Exactly solvable pieces for the spin-5/2 Heisenberg model on a bond-depleted triangular lattice, J = (1, 1, 1, 1)

Spins 5/2 sit on an infinite triangular lattice with 2/9 of its bonds removed. Its 2D cell has six sites (A1 to A4, B1, B2), and B2(1,0) is B2 shifted by (1,0) cells. Each cell's 14 bonds form four symmetry classes:
class 1, J₁ = 1: A1–B2(1,0), A2–B2, A3–B1, A4–B1(−1,−1) (making three-site paths)
class 2, J₂ = 1: A1–A3, A1–A3(1,0), A2–A4, A2–A4(1,0) (making chains)
class 3, J₃ = 1: A1–A2, A3–A4(0,1) (making dimers)
class 4, J₄ = 1: A1–B1, A2–B1(0,−1), A3–B2, A4–B2 (making three-site paths)
H = Σ J Sᵢ·Sⱼ counts each bond once, with ħ = 1. Bound the ground-state energy per site, e.

Decimal bounds are rounded outwards (lower ones down, upper ones up). Gaps and percentages come from the printed numbers.

Let cₖ be the mean of ⟨S·S⟩ over class k. The classes have 2/3, 2/3, 1/3 and 2/3 bonds per site, so e = (2/3)c₁ + (2/3)c₂ + (1/3)c₃ + (2/3)c₄. An operator inequality on a small piece, averaged over its symmetry copies, constrains c₁, c₂, c₃ and c₄ in any state. Minimizing e under such constraints gives a lower bound. A piece's sites are numbered as listed, and a sum of spins shares its letter with its quantum number.

Single bonds allow −35/4 ≤ c₁, c₂, c₃, c₄ ≤ 25/4, so e ≥ −245/12, with the optimum c = (−35/4, −35/4, −35/4, −35/4).

Stars.
(a) On the four-arm star {B1, A1, A3, A2(0,1), A4(1,1)}, K = S₂+S₃+S₄+S₅ and T = S₁+K give S₁·K = (1/2)T(T+1) − (1/2)K(K+1) − 35/8, with minimum −55/2 at (K, T) = (10, 15/2) (next −25 at (9, 13/2), then −45/2 at (8, 11/2)). Its bonds 1–3, 1–5 (class 1) and 1–2, 1–4 (class 4) give 2c₁ + 2c₄ ≥ −55/2, which the last optimum's −35 violates.
(b) On the five-arm star {A1, A2, A3, B1, A3(1,0), B2(1,0)}, K = S₂+…+S₆ and T = S₁+K give S₁·K = (1/2)T(T+1) − (1/2)K(K+1) − 35/8, with minimum −135/4 at (K, T) = (25/2, 10) (next −125/4 at (23/2, 9), then −115/4 at (21/2, 8)). Its bonds 1–6 (class 1), 1–3, 1–5 (class 2), 1–2 (class 3) and 1–4 (class 4) give c₁ + 2c₂ + c₃ + c₄ ≥ −135/4, which the last optimum's −175/4 violates.
By (a) and (b), e = (1/6)(2c₁ + 2c₄) + (1/3)(c₁ + 2c₂ + c₃ + c₄) ≥ −55/12 − 45/4 = −95/6, now at c = (−15/2, −25/4, −15/2, −25/4).

Simplices.
(c) On the triangle {A1, A3, B1}, T = S₁+S₂+S₃ gives S₁·S₂ + S₁·S₃ + S₂·S₃ = (1/2)T(T+1) − 105/8, with minimum −51/4 at T = 1/2 (next −45/4 at 3/2, then −35/4 at 5/2). Its bonds 2–3 (class 1), 1–2 (class 2) and 1–3 (class 4) give c₁ + c₂ + c₄ ≥ −51/4, which the last optimum's −20 violates.
By c₃ ≥ −35/4 and (c), e = (1/3)c₃ + (2/3)(c₁ + c₂ + c₄) ≥ −35/12 − 17/2 = −137/12, now at c = (−25/4, −25/4, −35/4, −1/4).

Complete multipartite pieces gain nothing, as c = (−25/4, −25/4, −35/4, −1/4) still satisfies the one inequality kept for these pieces: c₁ + c₂ + c₃ + c₄ ≥ −30, from equal weights on the square {A1, B2, A2, A3} (opposite corners first).

Pieces with weighted inner bonds.
(d) On the bow tie {B1, A1, A3, A2(0,1), A4(1,1)}, K = S₂+S₃, L = S₄+S₅, M = K+L and T = S₁+M give 8S₁·M + 5S₄·S₅ + 5S₂·S₃ = 4T(T+1) − 4M(M+1) + (5/2)L(L+1) + (5/2)K(K+1) − 245/2, with minimum −335/2 at (K, L, M, T) = (3, 3, 6, 7/2), (3, 4, 7, 9/2) and (4, 4, 8, 11/2) (next −325/2), up to swapping like groups of sites. Its bonds 1–3, 1–5 (class 1), 2–3, 4–5 (class 2) and 1–2, 1–4 (class 4), counted with their weights, give 16c₁ + 10c₂ + 16c₄ ≥ −335/2, which the last optimum's −333/2 satisfies.
(e) On the 6-site piece {A1, A2, A3, B1, A3(1,0), B2(1,0)}, K = S₃+S₄, L = S₅+S₆, M = S₂+K+L and T = S₁+M give 6S₁·M + 5S₅·S₆ + 5S₃·S₄ = 3T(T+1) − 3M(M+1) + (5/2)L(L+1) + (5/2)K(K+1) − 455/4, with minimum −170 at (K, L, M, T) = (2, 2, 13/2, 4), (2, 3, 15/2, 5) and (3, 3, 17/2, 6) (next −165), up to swapping like groups of sites. Its bonds 1–6, 3–4 (class 1), 1–3, 1–5 (class 2), 1–2 (class 3) and 1–4, 5–6 (class 4), counted with their weights, give 11c₁ + 12c₂ + 6c₃ + 11c₄ ≥ −170, which the last optimum's −199 violates.
By c₃ ≥ −35/4, (d) and (e), e = (5/123)c₃ + (1/123)(16c₁ + 10c₂ + 16c₄) + (2/41)(11c₁ + 12c₂ + 6c₃ + 11c₄) ≥ −175/492 − 335/246 − 340/41 = −4925/492, now at c = (−835/164, −75/164, −35/4, −835/164).

Trial states give upper bounds.
Point the spins in a plane, with A1 at 0°, A2 at 165°, A3 at 130°, A4 at 30°, B1 at 230°, B2 at 260°, and turn them by 0° and 295° per cell along the two axes. Then c₁ = (25/8)cos 95° + (25/8)cos 100°, c₂ = (25/8)cos 130° + (25/8)cos 135°, c₃ = (25/4)cos 165° and c₄ = (25/4)cos 130°, so e ≤ −8.0462.
Put A2 and A3 down and A1, A4, B1 and B2 up in every cell. Then 2 of 4, 4 of 4, 2 of 2 and 2 of 4 bonds are antiparallel, so c = (0, −25/4, −25/4, 0) and e ≤ −25/4 = −6.25.
On each antiparallel bond, with i up and j down, now apply exp(−2iθ SˣᵢSʸⱼ), and write s = sin θ, u = cos θ. These gates commute, and a partner of spin S shortens a site's mean spin by u^(2S). Summing 2S over a site's partners gives m = 15 (A1, A4), 25 (A2, A3) and 10 (B1, B2). With g = uᵐ⁻¹, a gated bond's ⟨S·S⟩ is multiplied by gᵢgⱼ + s(gᵢ + gⱼ), and any other's by u^(2S) for each partner that its ends don't share:
  c₁ = (25/8)u¹⁵ − (25/8)u³³ − (25/8)su⁹ − (25/8)su²⁴
  c₂ = −(25/4)u³⁸ − (25/4)su¹⁴ − (25/4)su²⁴
  c₃ = −(25/4)u³⁸ − (25/4)su¹⁴ − (25/4)su²⁴
  c₄ = (25/8)u¹⁵ − (25/8)u³³ − (25/8)su⁹ − (25/8)su²⁴
At s = 0.06, c ≈ (−0.26690, −6.56084, −6.56084, −0.26690) and e ≤ −6.9167.
Or isolate the square {A1, B2, A2, A3} and the bond {A4, B1(−1,−1)}, repeated in every cell. Rotation-averaged ground states make all other bonds vanish. On {A1, B2, A2, A3}, K = S₁+S₂, L = S₃+S₄ and T = K+L give K·L = (1/2)T(T+1) − (1/2)L(L+1) − (1/2)K(K+1), with minimum −30 at (K, L, T) = (5, 5, 0). So e ≤ (−30 − 35/4)/6 = −155/24 < −6.4583.

Each row keeps the pieces above it, except in the last column. Gaps run from the exact fractions above to the −8.0462 of the coplanar state, relative to its magnitude.
pieces added | inequalities kept for these pieces (the strongest for each left side) | e ≥ | gap | e ≥ from these and single bonds
single bonds | 8 | −20.4167 | 154% | −20.4167
stars | 23 | −15.8334 | 97% | −15.8334
simplices | 1 | −11.4167 | 42% | −11.4167
complete multipartite pieces | 1 | −11.4167 | 42% | −18.7500
pieces with weighted inner bonds | 277 | −10.0102 | 24% | −10.0102
The last column also rests on:
  for complete multipartite pieces, e = (1/3)c₁ + (1/3)c₂ + (1/3)c₄ + (1/3)(c₁ + c₂ + c₃ + c₄) ≥ −35/12 − 35/12 − 35/12 − 10 = −75/4
Of the inequalities kept in all rows together, 296 aren't printed above, as no bound in the table needs them.

So −10.0102 ≤ e ≤ −8.0462. The coplanar state, with c ≈ (−0.8150, −4.2184, −6.0370, −4.0174), leaves slack 2.7130 in c₃ ≥ −35/4, 47.9976 in (d) and 30.0008 in (e). Multiplied by 5/123, 1/123 and 2/41, that is 5.6%, 19.9% and 74.5% of the gap of 1.9640. With e ≤ −8.0462, single bonds and the lettered inequalities force c₂ ≤ 6.056; c₃ ≤ 1.362.